A Coulomb centre in an anisotropic trap

A particle in three dimensions has H = p₁² + p₂² + (9/4)p₃² − 1/r + 4x² + 4y² + z², with ħ = 1 and momenta p₁, p₂, p₃ along x, y, z. Enclose its lowest energy E₀.

Bounds are rounded outwards (lower ones down, upper ones up). Gaps and percentages come from the rounded numbers as printed.

Split the coefficient of pᵢ² as sᵢ² + tᵢ². Expanding Σ‖(sᵢ∂ᵢ + κxᵢ/r)ψ‖² ≥ 0 gives Σsᵢ²pᵢ² ≥ (κ/r)Σsᵢ(1 − xᵢ²/r²) − κ², and the last sum is at least that of the two smallest sᵢ, so κ can be set to cancel the Coulomb term. The rest of each kinetic term goes to the trap, as t²p² + w²x² ≥ tw.

All of the kinetic energy: s = (1, 1, 3/2) needs κ = 1/(1 + 1) = 1/2, so E₀ ≥ −1/4 = −0.25.

One share for all axes: s = (3/5, 3/5, 9/10) leaves t = (4/5, 4/5, 6/5), and needs κ = 1/(3/5 + 3/5) = 5/6, so E₀ ≥ −25/36 + 8/5 + 8/5 + 6/5 = 667/180 > 3.70.

A share for each axis: s = (3/5, 3/5, 15/26) leaves t = (4/5, 4/5, 18/13), and needs κ = 1/(15/26 + 3/5) = 130/153, so E₀ ≥ −16900/23409 + 8/5 + 8/5 + 18/13 > 3.86.

A radial state sees the averages over the axes, (17/12)(−∇² + V) with V = 36r²/17 − 12/(17r); call the bracket's lowest level ε. The state ψ = e^(−a²r²/2) has ⟨rⁿ⁺²⟩/⟨rⁿ⟩ = (n + 3)/(2a²) and ⟨r⟩ = 2/(√π·a), and kinetic energy 3a²/2. So ⟨−∇² + V⟩ = 3a²/2 + 54/(17a²) − 24a/(17√π), which has a minimum near a = 1.28, and a = 4/3 gives ε ≤ 8/3 + 243/136 − 32/(17√π) < 3.40. Hence, from the unrounded value, E₀ ≤ (17/12)ε ≤ 1817/288 − 8/(3√π) < 4.81.

So 3.86 ≤ E₀ ≤ 4.81, a gap of 30% of the kinetic energy (3.14). Numerically (uncertified) E₀ ≈ 4.140. On the same scale the lower bounds −0.25, 3.70 and 3.86 miss it by 140%, 14% and 8.9%, and the upper by 21%.